A massless particle in a flat-bottomed well: local-energy bounds for a nonlocal operator

In the continuum in three dimensions (ħ = c = 1), H = |p| + V(r), where |p| = √(−∇²) and V = −20e^(−r⁴). Bound the lowest level E for ℓ = 0, ℓ = 1 and ℓ = 3. Gaps are relative to the binding energy.

Bounds are rounded outwards (lower ones down, upper ones up). Gaps come from the printed numbers.

Dividing out r^ℓ turns each sector into the radial problem in D = 3 + 2ℓ dimensions. The kernel of |p| is negative off the diagonal, so Barta's inequality survives: E ≥ inf L, with L = V + (|p|ψ)/ψ, for any positive ψ. Take ψ = z^h Q(z), with z = a²/(a² + r²), h = (D + 1)/2 and a polynomial Q. Since z^h is the Poisson kernel, |p| acts on it by a derivative in a, and further derivatives give |p|z^(h+j) = z^h Tⱼ(z)/a, with T₀ = 2hz − 1 and Tⱼ₊₁ = Tⱼ + [Tⱼ/2 − (1 − z)(hTⱼ + zTⱼ′)]/(h + j). For each number of terms, a is chosen anew and linear programs choose Q, which is rounded to integers, and interval arithmetic proves each infimum. The tables show L at a few radii, the Ritz upper bound from the same functions, and the gap between the two bounds.

For ℓ = 0, D = 3, and the recursion starts with T₀ = −1 + 4z, T₁ = −1/4 − 2z + 6z², T₂ = −1/8 − z/2 − 3z² + 8z³ and T₃ = −5/64 − z/4 − 3z²/4 − 4z³ + 10z⁴.
- a = 0.6 and Q = 1 give L = V + (−5 + 20z)/3 ≥ −16.6, tightest at r ≈ 0.45. This ψ has ⟨|p|⟩ = 5/2 and ⟨V⟩ ≈ −17.175.
- a = 0.5 and Q = 5 − 3z give L = V + (−17 + 104z − 72z²)/(2Q) ≥ −16.44, tightest at r ≈ 0.44.
- a = 1.2 and Q = 12 − 43z + 40z² give L = V + (−125 + 2280z − 7560z² + 6400z³)/(24Q) ≥ −16.1, tightest at r ≈ 0.45.
- a = 1 and Q = 19 − 89z + 133z² − 57z³ give L = V + (−571 + 12912z − 56976z² + 82688z³ − 36480z⁴)/(64Q) ≥ −15.95, tightest at r ≈ 0.42.
- a = 0.8 and Q = 1 + 172z − 1285z² + 3369z³ − 3337z⁴ + 1133z⁵ give L ≥ −15.821, tightest at r ≈ 0.24 and 0.54.
terms | L(0.08) | L(0.25) | L(0.5) | L(1) | L(2.5) | lower | upper | gap | lower bound's time
1 | −15.12 | −15.91 | −16.52 | −7.26 | −1.30 | −16.6 | −14.675 | 12% | 10 ms
2 | −16.15 | −16.05 | −16.36 | −7.25 | −1.34 | −16.44 | −15.396 | 6.6% | 0.2 s
3 | −15.44 | −15.77 | −16.06 | −14.64 | 0.61 | −16.1 | −15.565 | 3.4% | 0.3 s
4 | −15.90 | −15.90 | −15.91 | −14.93 | 0.57 | −15.95 | −15.745 | 1.3% | 0.2 s
6 | −15.664 | −15.820 | −15.815 | −15.553 | −1.26 | −15.821 | −15.7793 | 0.26% | 0.4 s
With up to eight terms Ritz reaches −15.7805, which leaves a gap of 0.26% of the binding energy, itself about 15.8.

For ℓ = 1, D = 5, and the recursion starts with T₀ = −1 + 6z, T₁ = −1/6 − 2z + 8z², T₂ = −1/16 − 3z/8 − 3z² + 10z³ and T₃ = −1/32 − 3z/20 − 3z²/5 − 4z³ + 12z⁴.
- a = 0.6 and Q = 1 give L = V + (−5 + 30z)/3 ≥ −14.56, tightest at r ≈ 0.51. This ψ has ⟨|p|⟩ = 25/6 and ⟨V⟩ ≈ −17.069.
- a = 0.8 and Q = 1 + 32z give L = V + (−95 − 870z + 3840z²)/(12Q) ≥ −14.41, tightest at r ≈ 0.48.
- a = 1.2 and Q = 10 − 33z + 28z² give L = V + (−125 + 2310z − 6960z² + 5600z³)/(24Q) ≥ −14, tightest at r ≈ 0.49.
- a = 1 and Q = 28 − 128z + 187z² − 80z³ give L = V + (−761 + 17562z − 73776z² + 105120z³ − 46080z⁴)/(48Q) ≥ −13.9, tightest at r ≈ 0.45.
- a = 0.8 and Q = 1 + 280z − 2045z² + 5254z³ − 5278z⁴ + 1843z⁵ give L ≥ −13.747, tightest at r ≈ 0.30 and 0.57.
terms | L(0.1) | L(0.25) | L(0.5) | L(1.2) | L(2.5) | lower | upper | gap | lower bound's time
1 | −11.93 | −13.07 | −14.55 | −2.18 | −1.12 | −14.56 | −12.902 | 12% | 9 ms
2 | −12.89 | −13.57 | −14.40 | −2.51 | −2.99 | −14.41 | −13.544 | 6.3% | 0.1 s
3 | −13.20 | −13.55 | −13.99 | −3.35 | 0.87 | −14 | −13.305 | 5.1% | 0.3 s
4 | −13.84 | −13.82 | −13.87 | −2.79 | 0.79 | −13.9 | −13.666 | 1.7% | 0.3 s
6 | −13.178 | −13.717 | −13.729 | −6.63 | −0.24 | −13.747 | −13.7022 | 0.33% | 0.7 s
With up to eight terms Ritz reaches −13.7037, which leaves a gap of 0.32% of the binding energy, itself about 13.7.

For ℓ = 3, D = 9, and the recursion starts with T₀ = −1 + 10z, T₁ = −1/10 − 2z + 12z², T₂ = −1/40 − z/4 − 3z² + 14z³ and T₃ = −1/112 − z/14 − 3z²/7 − 4z³ + 16z⁴.
- a = 0.6 and Q = 1 give L = V + (−5 + 50z)/3 ≥ −10.92, tightest at r ≈ 0.59. This ψ has ⟨|p|⟩ = 15/2 and ⟨V⟩ ≈ −17.1145.
- a = 0.6 and Q = 3 − 2z give L = V + (−14 + 170z − 120z²)/(3Q) ≥ −10.78, tightest at r ≈ 0.56.
- a = 1 and Q = 6 − 25z + 27z² give L = V + (−167 + 4130z − 15240z² + 15120z³)/(40Q) ≥ −10.35, tightest at r ≈ 0.58.
- a = 1 and Q = 11 − 50z + 72z² − 30z³ give L = V + (−2109 + 54360z − 224880z² + 315840z³ − 134400z⁴)/(280Q) ≥ −10.26, tightest at r ≈ 0.53.
- a = 0.8 and Q = 1 + 305z − 2275z² + 5990z³ − 6334z⁴ + 2353z⁵ give L ≥ −10.082, tightest at r ≈ 0.38 and 0.61.
terms | L(0.1) | L(0.3) | L(0.6) | L(1.5) | L(3) | lower | upper | gap | lower bound's time
1 | −5.45 | −8.17 | −10.90 | 0.51 | −1.03 | −10.92 | −9.614 | 13% | 10 ms
2 | −8.04 | −9.08 | −10.74 | 0.75 | −0.87 | −10.78 | −9.667 | 11% | 0.2 s
3 | −8.15 | −9.17 | −10.34 | 2.81 | 0.72 | −10.35 | −9.956 | 3.9% | 0.3 s
4 | −9.55 | −9.87 | −10.20 | 2.91 | 0.74 | −10.26 | −10.003 | 2.6% | 0.4 s
6 | −6.84 | −9.930 | −10.080 | 2.51 | −0.36 | −10.082 | −10.0366 | 0.45% | 0.9 s
With up to eight terms Ritz reaches −10.0378, which leaves a gap of 0.44% of the binding energy, itself about 10.0.

The step from ℓ = 0 to ℓ = 1 is between 2.033 and 2.118.